NH⁷⁺ at a bond length of 1.5, lowest π state: a two-sided bound from Temple's inequality, and the terms that raise the lower bound

An electron moves around two fixed nuclei on the z axis: A, of charge 7, at z = −0.75, and B, of charge 1, at z = 0.75. Its distances are a from A and b from B. E is the lowest level with angular momentum 1 about the z axis. In atomic units, without the constant Coulomb energy between A and B,
  H = −∇²/2 + V, with V = −7/a − 1/b.
The task is to bound E from both sides, without a basis set. Proved bounds are rounded outwards at each step, starting from unrounded values. The window and the final percentages come from the printed energies, and a number after “at most” is rounded up.

Use the prolate spheroidal coordinates λ = 2(a + b)/3 and μ = 2(a − b)/3, and let p = λ² − μ², so that λ ≥ 1, −1 ≤ μ ≤ 1 and V = 8μ/p − 32λ/(3p). The lowest state is unique and has no nodes beyond those that its symmetry forces, so it is χ times a function of λ and μ, where χ = x + iy. As ∇²χ = 0, ∇²(χf) = χΔf, where Δf = ∇²f + 2∇χ·∇f/χ. Then
  |∇λ|² = 16(λ² − 1)/(9p), |∇μ|² = 16(1 − μ²)/(9p), ∇λ·∇μ = 0, Δλ = 64λ/(9p), Δμ = −64μ/(9p).

Let E₁ be the next level among states of this form, or the start of their continuum if there is none. On these states (H − E)(H − E₁) ≥ 0, as no level lies between. For a trial state with mean ⟨H⟩ < E₁ and variance σ² = ⟨H²⟩ − ⟨H⟩², that gives
  ⟨H⟩ − σ²/(E₁ − ⟨H⟩) ≤ E ≤ ⟨H⟩ (Temple's inequality).
E₁ may be replaced by a proved lower bound that is still above ⟨H⟩, but not by a variational estimate, which is too high. So first bound E₁ from below.

Give the nuclei shares κ₁ and κ₂ of the kinetic energy, with κ₁ + κ₂ = 1. The two parts are hydrogen-like, with levels −49/(2κ₁n²) and −1/(2κ₂n²) for n ≥ 2. At the best split, these add up to −(7/n₁ + 1/n₂)²/2. By Weyl's inequality, n₁ = n₂ = 2 bounds the lowest level, and n₁ = 3, n₂ = 2 the second. This proves E₁ ≥ −289/72 ≥ −4.02.

That argument ignores how much the two nuclei's lowest orbitals overlap. The Birman–Schwinger principle uses it. Let T = (k² − ∇²)/2. The eigenvalues of T⁻¹(1/a) are 1/(kn) for n ≥ 2, and the largest belongs to the Sturmian χ exp(−ka). So in the inner product ⟨f|T|g⟩,
  kT⁻¹(7/a + 1/b) ≤ 8/3 + (7Π₁ + Π₂)/6,
where Π₁ and Π₂ project on the two nuclei's Sturmians. Their overlap is O = (1 + w + w²/3) exp(−w), with w = 1.5k, so the second largest eigenvalue of 7Π₁ + Π₂ is Λ = 4 − √(9 + 7O²). At most one level lies below −k²/2 if 8/3 + Λ/6 ≤ k. Iterate, working from unrounded values and rounding k up:
  k | O | Λ | 8/3 + Λ/6
  2.84 | 0.1597 | 0.9704 | 2.8284
  2.83 | 0.1613 | 0.9698 | 2.8283
The condition holds at k = 2.83, which proves E₁ ≥ −4.01.

The better of these is E₁ ≥ −4.01. Now take ψ = χP exp(−S). For any function g,
  H(χg exp(−S)) = χ(Wg + ∇S·∇g − Δg/2) exp(−S), with W = V + ΔS/2 − |∇S|²/2.
The variance is the mean square of Hψ/ψ − ⟨H⟩, the deviation of the local energy. Each round shows how much of it lies in a few regions, but chooses its term by scanning a fixed list of 14 terms for P and 3 for S. A constant in a denominator is tried at two values, and the better is used. Terms are ranked by the lower bound that they give. The best term, one of the next four, the one with the lowest ⟨H⟩ and a few drawn at random are shortlisted and optimized more thoroughly, and the best of them is kept. A large variational calculation, which is no part of the proof, is done first to set the regions and the constants, to measure gains and to judge when to stop.
The tables below are only computed. Those of the shortlists use unrounded values, and leave out near-ties with the best. For each state that is kept, P is optimized again after S is rounded, and ⟨H⟩ and σ² are enclosed by quadrature with rigorous error bounds.

Start with S = 2.67λ + 2.57μ and P = 1. The local energy is
  W = −6.3368(λ² − 1)/p − 66049(1 − μ²)/(11250p) − 88λ/(75p) − 256μ/(225p),
so its mean and variance follow from those of its terms, which are shown rounded:
  term | mean | covariances with the terms so far
  (λ² − 1)/p | 0.672625 | 0.0399702
  (1 − μ²)/p | 0.327375 | −0.0399702, 0.0399702
  λ/p | 0.897955 | −0.0306918, 0.0306918, 0.152230
  μ/p | −0.420677 | 0.0123407, −0.0123407, −0.141226, 0.142046
Then ⟨H⟩ ≈ −6.759280 and σ² ≤ 0.00460. Temple's correction is at most 0.00460/2.74 ≤ 0.00168, which proves −6.76096 ≤ E ≤ −6.75927.

Round 1. Of five regions, which may overlap, those with the most variance are:
  region | probability | share of σ² | mean deviation there
  b < 1 | 2% | 57% | −0.29
  λ > 2.09 | 9% | 12% | 0.071
  μ > −0.2 | 7% | 70% | −0.16
With S = αλ + βμ, some shortlisted terms for P have these values of ∇S·∇g − Δg/2:
  g = μ³: (48(3μ³ − μ) + 48β(μ² − μ⁴))/(9p)
  g = μ²: (−16 + 32βμ + 80μ² − 32βμ³)/(9p)
  g = 1/λ²: (48/λ⁴ + 32α/λ³ + 16/λ² − 32α/λ)/(9p)
  g = λ²: (16 − 32αλ − 80λ² + 32αλ³)/(9p)
With all the parameters optimized again for each shortlisted term:
  term | its coefficient | ⟨H⟩ | σ² | lower bound
  μ³ in P | −0.025 | −6.7597194 | 0.00238 | −6.760584
  μ² in S | −0.060 | −6.7599285 | 0.00114 | −6.760343
  μ² in P | 0.066 | −6.7599373 | 0.00107 | −6.760328
  1/λ² in P | −0.016 | −6.7593876 | 0.00405 | −6.760861
  λ² in P | −0.013 | −6.7594330 | 0.00392 | −6.760858
Keep μ² in P. Rounded, S = 2.672λ + 2.47μ and P = 1 + 0.067μ².
Then ⟨H⟩ ≈ −6.7599341 and σ² ≤ 0.00109. Temple's correction is at most 0.00109/2.74 ≤ 3.98×10⁻⁴, which proves −6.760333 ≤ E ≤ −6.759934.

Round 2. Of five regions, which may overlap, those with the most variance are:
  region | probability | share of σ² | mean deviation there
  b < 1 | 2% | 24% | −0.03
  λ > 2.09 | 9% | 41% | 0.067
  μ > −0.2 | 7% | 26% | −0.004
With S = αλ + βμ, some shortlisted terms for P have these values of ∇S·∇g − Δg/2:
  g = μ: (16β(1 − μ²) + 32μ)/(9p)
  g = λμ²: (16λ(3μ² − 1) + 32βλ(μ − μ³) + 16αμ²(λ² − 1))/(9p)
With all the parameters optimized again for each shortlisted term:
  term | its coefficient | ⟨H⟩ | σ² | lower bound
  λ² in P | −0.015 | −6.7600879 | 3.59×10⁻⁴ | −6.760218
  μ in P | −0.27 | −6.7599703 | 7.84×10⁻⁴ | −6.760256
  λμ² in P | no gain (meaning under about 1% of what is left to gain)
Keep λ² in P. Rounded, S = 2.637λ + 2.47μ and P = 1 + 0.065μ² − 0.015λ².
Then ⟨H⟩ ≈ −6.7600863 and σ² ≤ 3.64×10⁻⁴. Temple's correction is at most 3.64×10⁻⁴/2.75 ≤ 1.33×10⁻⁴, which proves −6.760220 ≤ E ≤ −6.760086.

Round 3. Of five regions, which may overlap, those with the most variance are:
  region | probability | share of σ² | mean deviation there
  b < 1 | 2% | 66% | −0.02
  λ > 2.09 | 9% | 12% | −0.012
  μ > −0.2 | 7% | 70% | −0.004
With S = αλ + βμ, some shortlisted terms for P have these values of ∇S·∇g − Δg/2:
  g = μ⁶: (48(9μ⁶ − 5μ⁴) + 96β(μ⁵ − μ⁷))/(9p)
With all the parameters optimized again for each shortlisted term:
  term | its coefficient | ⟨H⟩ | σ² | lower bound
  μ³ in S | −0.019 | −6.76011218 | 1.32×10⁻⁴ | −6.7601602
  μ³ in P | 0.024 | −6.76011431 | 1.12×10⁻⁴ | −6.7601550
  μ⁴ in S | 0.0086 | −6.76010421 | 2.20×10⁻⁴ | −6.7601843
  μ⁶ in P | −0.0043 | −6.76010073 | 2.55×10⁻⁴ | −6.7601936
  λμ² in P | no gain
Keep μ³ in P. Rounded, S = 2.638λ + 2.45μ and P = 1 + 0.109μ² − 0.015λ² + 0.025μ³.
Then ⟨H⟩ ≈ −6.76011138 and σ² ≤ 1.23×10⁻⁴. Temple's correction is at most 1.23×10⁻⁴/2.75 ≤ 4.48×10⁻⁵, which proves −6.7601562 ≤ E ≤ −6.7601113.

Round 4. Of five regions, which may overlap, those with the most variance are:
  region | probability | share of σ² | mean deviation there
  b < 1 | 2% | 35% | 0.014
  λ > 2.09 | 8% | 37% | −0.012
  μ > −0.2 | 7% | 39% | 0.006
With S = αλ + βμ, some shortlisted terms for P have these values of ∇S·∇g − Δg/2:
  g = μ⁴: (32(7μ⁴ − 3μ²) + 64β(μ³ − μ⁵))/(9p)
  g = μ⁵: (160(2μ⁵ − μ³) + 80β(μ⁴ − μ⁶))/(9p)
With all the parameters optimized again for each shortlisted term:
  term | its coefficient | ⟨H⟩ | σ² | lower bound
  μ⁴ in P | 0.017 | −6.76011708 | 6.60×10⁻⁵ | −6.7601411
  μ³ in S | 0.041 | −6.76011591 | 9.78×10⁻⁵ | −6.7601515
  1/λ² in P | −0.0095 | −6.76012266 | 6.09×10⁻⁵ | −6.7601448
  μ⁵ in P | −0.0071 | −6.76011622 | 8.45×10⁻⁵ | −6.7601470
Keep μ⁴ in P, although 1/λ² in P gives a lower ⟨H⟩. Rounded, S = 2.638λ + 2.454μ and P = 1 + 0.117μ² − 0.0146λ² + 0.052μ³ + 0.0167μ⁴.
Then ⟨H⟩ ≈ −6.76011778 and σ² ≤ 6.42×10⁻⁵. Temple's correction is at most 6.42×10⁻⁵/2.75 ≤ 2.34×10⁻⁵, which proves −6.7601412 ≤ E ≤ −6.7601177.
The last table's best bound is within the search's tolerance of the large calculation's E, so stop here.

The window is 2.4×10⁻⁵ wide, at most 3.5×10⁻⁶ of the binding energy below the continuum for this symmetry at 0. The large variational calculation gives E ≈ −6.7601270 and E₁ ≤ −3.39 (computed). So 60% of the window lies below E, and a better bound on E₁ could cut Temple's correction by at most 19%.